Bounds on the charge gap of catechol in the Hubbard model

The molecule is C₆H₆O₂, with the SMILES Oc1ccccc1O. Its eight heavy atoms, numbered in that order, have one π orbital each, and the eight bonds are 1–2–…–8 and 2–7. The Hamiltonian is H = −t Σ hᵢⱼ + Σ εᵢnᵢ + U Σ nᵢ↑nᵢ↓, where hᵢⱼ = Σσ (c†ᵢσ cⱼσ + h.c.) hops along a bond. Here t = 1 and U = 1.5, so energies are in units of t. The site energy εᵢ is −2.75 on oxygens 1 and 8, and 0 elsewhere.

E(N) is the lowest energy of this finite lattice model with N π electrons and any spin. We bound Δ = E(11) + E(9) − 2E(10), the model's ionization energy less its electron affinity.

Bounds are rounded outwards (lower ones down, upper ones up). Differences and percentages come from the printed numbers.

The Hückel levels are −3.2713, −3.0230, −1.7968, −0.9242, −0.7302, 1.0484, 1.1199 and 2.0774, so 10 free electrons close a shell below a gap of 1.7786. Atom by atom, the frontier orbitals are (0.25, −0.50, −0.11, 0.42, 0.42, −0.11, −0.50, 0.25) at −0.7302 and (0.08, −0.32, 0.56, −0.28, −0.28, 0.56, −0.32, 0.08) at 1.0484.

energy | N = 9 | N = 10 | N = 11 | second difference
free electrons | −18.7608 | −19.4910 | −18.4426 | 1.7786
least interaction energy | 1.5 | 3 | 4.5 | 0
best determinant found (upper bounds) | −14.491 | −14.339 | −12.522 | 1.665
Lanczos vector (upper bounds) | −14.685 | −14.556 | −12.696 | 1.731

The Lanczos vectors have spins 1/2, 0 and 1/2. To prove Δ > 0, lower bounds on E(9) and E(11) must add up to more than 2×(−14.556) = −29.112. For each N we minimize ⟨H⟩ over moments for which ⟨A†B⟩ is a positive semidefinite matrix and ⟨A†(Σnᵢ − N)⟩ = 0, averaging over the symmetry (1↔8, 2↔7, 3↔6, 4↔5), and verify the dual solution in interval arithmetic. For N = 9 and 11 every multiplet has a member with total Sᶻ = ½, so that is fixed too. Rung 0 draws A and B from 1, cᵢσ, nᵢ, nᵢ↑nᵢ↓, cᵢ↑cᵢ↓ and the spins Sᵢ, and each later rung adds a family, all together with adjoints, spin-rotated images and i ↔ j.

rung | added | most moments | seconds | E(9) ≥ | E(10) ≥ | E(11) ≥ | Δ ≥ | Δ ≤
0 | – | 208 | 0.3 | −16.385 | −16.490 | −13.943 | −1.216 | 5.599
1 | nᵢ↓cᵢ↑ on the 8 atoms | 296 | 0.4 | −14.921 | −14.681 | −12.966 | 1.225 | 1.981
2 | Sᶻᵢcⱼ↑ + S⁻ᵢcⱼ↓ on the 8 bonds | 611 | 1.8 | −14.773 | −14.607 | −12.819 | 1.520 | 1.833
3 | Sᶻᵢcₖ↑ + S⁻ᵢcₖ↓ on the 10 pairs i, k two bonds apart | 1306 | 8.8 | −14.745 | −14.590 | −12.781 | 1.586 | 1.799
4 | nᵢcⱼ↑ on the 8 bonds | 1951 | 30 | −14.728 | −14.583 | −12.761 | 1.623 | 1.785
5 | c†ⱼ↓cᵢ↑cᵢ↓ on the 8 bonds | 2728 | 55 | −14.709 | −14.569 | −12.731 | 1.672 | 1.757
6 | c†c and cc on all 28 pairs (the D, Q and G conditions) | 3780 | 126 | −14.696 | −14.564 | −12.709 | 1.707 | 1.747

Rung 1 is the first to prove Δ > 0. By the last, 10 electrons are favoured over both 9 and 11 for every chemical potential between −14.556 + 14.696 = 0.140 and −12.709 + 14.556 = 1.847. Rung 5 shows that the determinants' 1.665 is too low. The last brackets on the three energies are 0.011, 0.008 and 0.013 wide, which makes that on Δ 0.040 wide, or 2.3% of the trial states' |Δ|.

Rung 5 gives these bounds when it is told less about the sector.

rung 5 with | E(9) ≥ | E(10) ≥ | E(11) ≥ | Δ ≥ | Δ ≤
no condition on Sᶻ | −14.739 | −14.569 | −12.800 | 1.573 | 1.757
only ⟨Σnᵢ⟩ = N | −14.739 | −14.569 | −12.801 | 1.572 | 1.757

These are some of the last rung's uncertified moments, with the symmetry-averaged trial states' in brackets.

moment | N = 9 | N = 10 | N = 11
⟨n₁⟩ | 1.807 (1.808) | 1.919 (1.920) | 1.936 (1.936)
⟨n₂⟩ | 0.797 (0.795) | 0.997 (0.997) | 1.119 (1.113)
⟨n₃⟩ | 0.995 (0.997) | 1.048 (1.048) | 1.298 (1.315)
⟨n₄⟩ | 0.901 (0.901) | 1.035 (1.035) | 1.147 (1.136)
Σ⟨nᵢ↑nᵢ↓⟩ | 2.525 (2.542) | 3.120 (3.134) | 3.677 (3.700)